Grand potential of free fermions on a two-dimensional net with coordination 4 and 7 at T = 1

The infinite net has sites A, B and C in each cell (r₁,r₂). The bonds are A–B, A–B(1,0), A–C, A–C(1,−1), B–B(0,1), B–C, B–C(−1,0), B–C(0,−1), C–C(0,1) and their translates, where a bare letter means cell 0. Spinless fermions hop with the one-particle matrix h, whose elements are −1 on every bond, with site energies 1 on A and −1 on B, C measured from the chemical potential. With Boltzmann's constant 1, bound W = −1/6 − T ln 2 − Ω, where Ω is the grand potential per site.

Bounds are rounded outwards (lower ones down, upper ones up), and the gaps between them come from the printed numbers. The factor by which the site weights grow is rounded up to a multiple of 1/2.

Over h's eigenvalues ε, Ω = ⟨ε⟩/2 − T⟨ln 2cosh(ε/2T)⟩. So W is the mean of g(x) = ln cosh((1/2)√x) over the spectrum of x = h². As a sum of T ln(1 + x/ν²) over Matsubara frequencies ν, g has derivatives of alternating sign. The absolute entries of h map the site weights (2, 3, 3) to (14, 22, 22), at most 15/2 times as much, so x ≤ 225/4.

Summing the squares in a row of hᵏ gives the diagonal of h²ᵏ.
At A, h²: 5×1² = 5; h⁴: 5² + 6×2² + 12×1² = 61; h⁶: 2×16² + 2×15² + 2×9² + 2×7² + 4×6² + 4×4² + 10×3² + 6×2² + 11×1² = 1555.
At B and C, h²: 8×1² = 8; h⁴: 8² + 2×5² + 3×3² + 9×2² + 9×1² = 186; h⁶: 30² + 2×28² + 2×24² + 21² + 16² + 15² + 2×12² + 4×11² + 2×10² + 9² + 7² + 3×6² + 3×5² + 4×4² + 9×3² + 5×2² + 6×1² = 5998.

For k = 0, 1, …, the moments mₖ = ⟨xᵏ⟩ begin 1, 7, 433/3, 4517, 494993/3, 19426351/3, 794981143/3, 33457374013/3. The means of (225/4 − x)xᵏ begin 197/4, 2993/12, 14407/4, 1069003/12, 33668021/12, 1191004403/12.

A Gauss, Radau or Lobatto rule replaces the spectrum by a few weighted nodes with the same moments up to order K, fixing none, one or both ends of x's range as nodes. The others are the roots of a polynomial that is orthogonal under the weight which vanishes at those ends. The rule integrates a Hermite interpolant of g, whose remainder has one sign, so rules with a node at 0 give lower bounds and the others upper bounds.
K = 1: Lobatto gives (197/225) g(0) + (28/225) g(225/4), so W ≥ 0.380.
   Gauss gives g(7), so W ≤ 0.699.
K = 2: Radau gives (286/433) g(0) + (147/433) g(433/21), so W ≥ 0.539.
   Radau gives 0.9622 g(2993/591) + 0.03782 g(225/4) ≈ 0.512 + 0.116, so W ≤ 0.628.
K = 3: Lobatto gives 0.5685 g(0) + 0.4131 g(14.44) + 0.01839 g(225/4) ≈ 0 + 0.5077 + 0.0562, so W ≥ 0.563.
   Gauss, from the roots of 429x² − 15780x + 48541, gives 0.8796 g(3.388) + 0.12037 g(33.395) ≈ 0.3294 + 0.2647, so W ≤ 0.595.
K = 4: Radau, from the roots of 48541x² − 2263635x + 15351184, gives 0.4242 g(0) + 0.50096 g(8.2363) + 0.07485 g(38.40) ≈ 0 + 0.3992 + 0.1802, so W ≥ 0.5794.
   Radau, from the roots of x² − 30.2926x + 80.2789, gives 0.843187 g(2.9344) + 0.148657 g(27.358) + 0.00815632 g(225/4) ≈ 0.27753 + 0.28653 + 0.02494, so W ≤ 0.5890.
K = 5: Lobatto, from the roots of x² − 40.9810x + 234.626, gives 0.3740 g(0) + 0.53032 g(6.8804) + 0.09172 g(34.10) + 0.003974 g(225/4) ≈ 0 + 0.36510 + 0.20449 + 0.01215, so W ≥ 0.5817.
   Gauss, from the roots of 1953547x³ − 118069413x² + 1609810288x − 3051491872, gives 0.75852 g(2.2544) + 0.1908 g(16.70) + 0.05071 g(41.48) ≈ 0.1963 + 0.2608 + 0.1282, so W ≤ 0.5853.

Gaps are relative to the last row's midpoint, W ≈ 0.584, and some odd K are skipped.
K | W ≥ | W ≤ | gap/W
6 | 0.5832 | 0.5846 | 0.24%
7 | 0.58356 | 0.58404 | 0.082%
8 | 0.58376 | 0.58394 | 0.031%
10 | 0.583829 | 0.583855 | 0.0045%
12 | 0.5838386 | 0.5838426 | 0.00068%
14 | 0.58383993 | 0.58384053 | 0.00010%
15 | 0.58384004 | 0.58384028 | 4.1×10⁻⁵%
These rules and 20 exact moments took 0.2 s. The high-temperature series begins with about 0.87500 − 0.75174 + 1.5684 − 4.3480 ≈ −2.656, with growing terms from the second on. Over a range of T, K = 8 gives:
T | W ≥ | W ≤
4 | 0.208313 | 0.208314
2 | 0.373268 | 0.373269
1 | 0.58376 | 0.58394
1/2 | 0.7787 | 0.7845
1/4 | 0.906 | 0.933

The derivatives of ½√x tanh(√x/2T) and of √x alternate too. At K = 15, the first gives the energy −1.0605059 ≤ ⟨H − μN⟩ ≤ −1.0605026 per site, hence for the entropy s = (⟨H − μN⟩ − Ω)/T, 0.3831479 ≤ s ≤ 0.3831516. The second gives −1.257 ≤ Ω ≤ −1.234 at T = 0.